Barta's bound for the XY model on a hexagonal trapezohedron

For 14 spins 1/2, H = Σ (SᵢˣSⱼˣ + SᵢʸSⱼʸ) over 24 bonds: the path 1–2–…–12, 1–12, 1–13, 2–14, 3–13, 4–14, 5–13, 6–14, 7–13, 8–14, 9–13, 10–14, 11–13, 12–14. Bound the lowest energy E with total Sᶻ = 0, and the step from E to the lowest energy with Sᶻ = 1.

Bounds are rounded outwards (lower ones down, upper ones up) unless marked “about”, and the stars' minima are rounded down. Errors and the step's range come from the printed bounds.

Rotating the sublattice {1,3,5,7,9,11,14} by π about z (Marshall) makes every exchange element −1/2, so E ≥ min Hψ/ψ for any ψ > 0 on the 3432 configurations with 7 spins down. If a counts antiparallel bonds, ψ = 1 has Hψ/ψ = −0.5a. As a is at most 24 and averages 24×2×7×7/(14×13) = 168/13, −12 ≤ E ≤ −6.461.

Take ψ = tᵃ with t = 1.13. Exchanging an antiparallel bond's spins adds −½t^(the change in a) to the diagonal energy. The worst configuration at each a:
a | configurations | down spins of the worst | Hψ/ψ
24 | 2 | {2,4,6,8,10,12,13} | −½(12t⁻⁴ + 12t⁻⁷) ≥ −6.231
20 | 24 | {1,2,4,6,8,10,13} | −½(t⁴ + 2t⁻² + 2t⁻³ + 7t⁻⁴ + 8t⁻⁵) ≥ −6.610
18 | 72 | {1,3,4,6,8,10,13} | −½(2t² + 1 + 2t⁻¹ + 2t⁻² + 6t⁻³ + 5t⁻⁴) ≥ −7.058
17 | 72 | {1,2,4,6,7,9,11} | −½(2t + 4 + 3t⁻¹ + 6t⁻² + 2t⁻³) ≥ −7.500
16 | 180 | {1,3,5,6,8,10,13} | −½(2t² + 2t + 3 + 4t⁻¹ + 2t⁻² + 3t⁻⁴) ≥ −7.380
15 | 480 | {1,2,4,5,7,9,10} | −½(2t² + 3t + 4 + 3t⁻¹ + 2t⁻² + t⁻³) ≥ −7.430
14 | 432 | {1,3,5,7,8,10,13} | −½(2t³ + 2t² + 2t + 5 + 2t⁻² + t⁻⁴) ≥ −7.440
13 | 720 | {1,2,3,5,6,9,10} | −½(t³ + 4t² + 2t + 2 + 4t⁻¹) ≥ −7.176
12 | 604 | {1,3,5,6,9,10,13} | −½(t⁴ + 4t³ + 2t² + 5) ≥ −7.478
11 | 288 | {1…5,8,9} | −½(2t³ + 4t² + 2t + 3t⁻¹) ≥ −6.455
10 | 456 | {1,2,3,6,7,9,13} | −½(2t⁵ + 2t⁴ + 2t³ + 2t² + 2) ≥ −7.193
9 | 24 | {1…7} | −½(3t³ + 2t² + 2t + 2t⁻¹) ≥ −5.457
8 | 78 | {1,2,3,7,8,9,13} | −½(4t⁵ + 4t⁴) ≥ −6.946
So E ≥ −7.500. Raising t worsens the row a = 12, and lowering it a = 17. Numerically, those values of a hold 12% and 7.0% of the true state's weight.

For comparison, a star of d bonds with Sᶻ = m has its lowest level at −Δ/4 − ½√((d+1)²/4 + (Δ² − 1)m²) if |m| ≤ (d − 1)/2, where Δ = 0 is the zz coupling. Its polarized states, at Δd/4, lie higher. H is the sum of the stars of 3 and 6 bonds around {1,3,5,7,9,11,14}, with the minima −4/4 and −½√(3.5² − 1×0.5²), so E ≥ −6×1 − 1.733 = −7.733.

The eigenvector certifies −6.86501 ≤ E ≤ −6.86500. Barta's and Rayleigh's bounds, each optimized, with parameters counted after symmetry and errors relative to that upper end:
  tᵃ (1 parameter): −7.493 (9.1%) and −6.787 (1.1%)
  a factor per bond (2 parameters): −7.433 (8.3%) and −6.826 (0.57%)
  + pairs at distance 2 (6 parameters): −7.106 (3.5%) and −6.8605 (0.066%)
  + all pairs (7 parameters): −7.008 (2.1%) and −6.8623 (0.039%)
Rayleigh's best t is about 1.133, and at its unrounded value Barta's bound is about −7.52.

With 6 spins down, such functions give [−6.864, −6.7155]. So by them alone the step lies between −6.864 + 6.8623 = −0.0017 and −6.7155 + 7.008 = 0.2925, which doesn't even show its sign. That sector's eigenvector certifies [−6.71787, −6.71786], and the two eigenvectors narrow the difference to [0.14713, 0.14715].